Lower bounds from spin-reflection positivity for an acyclic C₁₂H₁₄ non-Kekulé diradical in the Hubbard model

The molecule is C₁₂H₁₄, with the SMILES [CH2]C(=C)C=C(C([CH2])=C)C(=C)C=C. Its 12 carbons, numbered in that order, have one π orbital each, and the 11 bonds are 1–2–3, 4–5–6–7, 9–10, 11–12, 2–4, 5–9, 6–8 and 9–11. The Hamiltonian is H = −t Σ hᵢⱼ + U Σ nᵢ↑nᵢ↓, where hᵢⱼ = Σσ (c†ᵢσ cⱼσ + h.c.) hops along a bond. Here t = 1 and U = 4, so energies are in units of t.

E(M) is the lowest energy of this finite lattice model with 12 π electrons and Sᶻ = M, that is, with total spin at least M. We certify these energies and the spin gap.

Bounds are rounded outwards (lower ones down, upper ones up), unless marked ≈. Differences and percentages come from the printed numbers.

Atoms 1, 3, 4, 6, 9 and 12 form one sublattice, against six in the other, and we start from half the difference, M = 0. Exchange particles and holes for the down spins, with a sign on one sublattice. A state becomes a 924×924 matrix W, indexed by the occupations a of six up electrons and b of six down holes. H acts as L(W) = TW + WT + D∘W, where T is the spinless hopping, ∘ multiplies entries, and D(a, b) = 24 − 4a·b. The cross term is minus a Gram matrix.

Replacing a Hermitian W by |W| can't raise that term and changes no other, so some lowest state has W₀ ⪰ 0 (Lieb). If W ≻ 0 and L(W) ⪰ eW, then E(0) tr(W₀W) = tr(W₀L(W)) ≥ e tr(W₀W). This matrix form of Barta's bound needs only 924×924 factorizations for 853,776 amplitudes. The Hückel levels are ±2.234, ±1.701, ±1.517, ±0.788, ±0.440 and 0 (twice). W = 1 has L(W) = 2T, so the lowest six give e ≈ 2×(−6.680) = −13.360. The best determinant found gives −5.07009 and a converged Lanczos vector −6.13818. Errors below are measured from the latter, as shares of the correlation energy between the two, 1.06809.

The matrix exp(−βT) is a projected spin-density-wave state, and multiplying its entries by exp(−gD), a Gutzwiller factor, keeps it positive. With tr W² = 1 and δ = 10⁻⁷ added to the diagonal, the largest e and the Rayleigh quotient bracket E(0) (a dash is below −100):

β | g = 0 | g = 0.05 | g = 0.1 | g = 0.2 | g = 0.3
0.3 | [−8.0, −4.6] | [−8.7, −4.2] | [−9.3, −3.7] | [−10.4, −2.7] | [−11.3, −1.9]
0.5 | [−19, −5.33] | [−7.3, −5.29] | [−7.7, −4.9] | [−9.1, −4.0] | [−10.2, −2.9]
0.7 | [−56, −5.17] | [−16.1, −5.56] | [−6.99, −5.58] | [−8.1, −4.8] | [−9.4, −3.7]
1.5 | [–, −3.7] | [−50, −4.8] | [−19, −5.58] | [−8.1, −5.85] | [−8.2, −5.0]
3 | [–, −2.7] | [−68, −4.1] | [−31, −5.1] | [−15.2, −5.80] | [−11.8, −5.28]
10 | [–, −2.3] | [−92, −3.8] | [−56, −4.8] | [−52, −5.68] | [−48, −5.25]

The best lower bound here, at β = 0.7 and g = 0.1, errs by 80%, and the best upper bound, at β = 1.5 and g = 0.2, by 27%. Lanczos vectors grown from W = 1 needn't be positive, so δ is tuned for their lower bounds.

steps | least eigenvalue of W | δ | E(0) ≥ | error | E(0) ≤ | error
4 | −0.01 | 0.03 | −8.03 | 177% | −5.209 | 87%
8 | −0.006 | 0.03 | −7.83 | 158% | −5.945 | 18%
12 | −0.007 | 0.03 | −9.76 | 339% | −6.085 | 5.0%
16 | −0.003 | 0.03 | −9.75 | 338% | −6.123 | 1.4%
24 | −8×10⁻⁴ | 0.01 | −9.83 | 346% | −6.13762 | 0.052%
32 | −3×10⁻⁶ | 10⁻⁴ | −6.33 | 18% | −6.13816 | 0.0019%

After 105 Lanczos steps, W's eigenvalues begin 0.486, 0.486, 0.233, 0.233 and 0.178. With δ = 10⁻⁹ it proves −6.13819 ≤ E(0) ≤ −6.13818, in 14 s. Other sectors go the same way.

M | size of W | free electrons | E(M) ≥ | E(M) ≤ | E(M) − E(M − 1)
0 | 924 | −13.360 | −6.1382 | −6.1381 | –
1 | 792 | −13.360 | −6.1123 | −6.1122 | [0.0258, 0.0260]
2 | 495 | −12.480 | −5.7564 | −5.7562 | [0.3558, 0.3561]
3 | 220 | −10.904 | −5.1028 | −5.1027 | [0.6534, 0.6537]
4 | 66 | −7.870 | −3.6647 | −3.6645 | [1.4380, 1.4383]
5 | 12 | −4.468 | −2.0456 | −2.0455 | [1.6189, 1.6192]
6 | 1 | 0.000 | 0.0000 | 0.0000 | [2.0455, 2.0456]

So the ground state is a singlet, and the lowest state of higher spin is 0.0258 to 0.0260 above it, against 0.000 for free electrons.